Closed-walk bounds for the Γ-matrix Kitaev model on a five-coordinated tetragonal net, K = (3, 2, 3)

Spins 3/2, each with five anticommuting Hermitian matrices Γ that square to 1, sit on an infinite five-coordinated tetragonal net. Its 3D cell has eight sites (A1 to A8), and A8(−1,0,0) is A8 shifted by (−1,0,0) cells. Each cell's 20 bonds form three symmetry classes:
class 1, K₁ = 3: A1–A2, A3–A5, A4–A6, A7–A8(−1,0,0) (making dimers)
class 2, K₂ = 2: A1–A4, A1–A4(1,0,0), A2–A6(0,1,0), A2–A6(1,1,0), A3–A8, A3–A8(0,1,0), A5–A7, A5–A7(0,1,0) (making chains)
class 3, K₃ = 3: A1–A3(0,0,−1), A1–A5(1,0,0), A2–A3, A2–A5(0,1,−1), A4–A7(0,1,−1), A4–A8, A6–A7, A6–A8(−1,0,−1) (making chains)
A site uses a different Γ for each of its bonds in H = Σ K ΓᵢΓⱼ. Bound the ground-state energy per site, e, without assuming a flux sector.

Bounds are rounded outwards (lower ones down, upper ones up). Gaps come from the printed bounds.

Kitaev's mapping turns H into free Majorana fermions with conserved bond signs uᵢⱼ = −uⱼᵢ = ±1. For the best signs, e = −⟨|ε|⟩/2, averaged over the eigenvalues ε of Mᵢⱼ = iKuᵢⱼ. Row sums show |ε| ≤ 13. The moments μₙ = ⟨εⁿ⟩ count closed walks, and odd loops cancel against their reverses. Let w₁, w₂, w₃, w₄ be the mean product of iu around these loops, from −1 (π flux) to 1:
w₁: A3–A5–A7–A6–A4–A8, eight hexagons a cell
w₂: A1–A4–A8–A7(1,0,0)–A6(1,0,0)–A4(1,0,0), eight hexagons a cell
w₃: A2–A3–A8–A4–A7(0,1,−1)–A5(0,1,−1), eight hexagons a cell
w₄: A1–A4–A6–A2(0,−1,0)–A6(1,0,0)–A4(1,0,0), four hexagons a cell
With ΣK² = 35 at A1,
  μ₂ = 35
  μ₄ = 2175
  μ₆ = 161255 + 3888w₁ + 3888w₂ + 3888w₃ + 864w₄
  μ₈ = 13074175 + 860544w₁ + 860544w₂ + 860544w₃ + 202752w₄ + 510624v
where −1 ≤ v ≤ 1 averages the 132 further loops a cell that 8 steps can trace.

Cauchy–Schwarz gives e ≥ −√μ₂/2 ≥ −2.9581. An even polynomial that touches t = |ε| from above at 4 and 9 uses more:
  265680 + 26365t² − 230t⁴ + t⁶ − 158184t = (t − 4)²(t − 9)²(205 + 26t + t²) ≥ 0.
Averaging gives 158184⟨|ε|⟩ ≤ 849460 + 3888w₁ + 3888w₂ + 3888w₃ + 864w₄, which is at most 861988, at w₁ = 1, w₂ = 1, w₃ = 1 and w₄ = 1. So e ≥ −215497/79092 > −2.7247.

For a trial sector, take u = 1 along each bond as listed, but −1 on A3–A5, A1–A3(0,0,−1) and A6–A7, repeated in every cell. Then w₁ = 1, w₂ = 1, w₃ = 1 and w₄ = 1, and this sector has μ₄ = 2175 and μ₆ = 173783. Hölder's inequality gives e ≤ −√(μ₂³/μ₄)/2 ≤ −2.2199, and polynomials under |ε| of degree 8 and 32 give −2.4543 and −2.6204. An uncertified band sum is −2.6321.

Any even polynomial above |ε| on [0, 13] bounds e from below once every loop is given its worst flux. A linear program picks one of each degree, and Sturm's theorem checks it. The last two columns describe the uncertified optimum, and like the gap they use the loop relations.
degree | loop types | e ≥ | with loop relations | relative gap to −2.6204 | touches at t | w₁, w₂, w₃, w₄
2 | 0 | −2.9581 | −2.9581 | 13% | 5.9 | –
4 | 0 | −2.8355 | −2.8355 | 8.2% | 5.3, 13.0 | –
6 | 4 | −2.7236 | −2.7236 | 3.9% | 4.1, 9.3 | 1, 1, 1, 1
8 | 23 | −2.7147 | −2.6970 | 2.9% | 3.6, 8.6, 13.0 | 1, 1, 1, 1
10 | 177 | −2.7111 | −2.6687 | 1.8% | 3.0, 7.4, 10.8 | 0.93, 0.93, 0.93, 0.93
The 2250 loop relations at degree 10 are among the linear inequalities that follow when two loops' signs fix that of a third.

The best lower bound is the table's entry for degree 10 with loop relations, from a separate polynomial that isn't printed. So −2.6687 ≤ e ≤ −2.6204. The 0.0483 between the bounds is too wide for this energy argument to fix the sign of w₁, w₂ or w₃. Only w₁, w₂ and w₃ were tested in this way.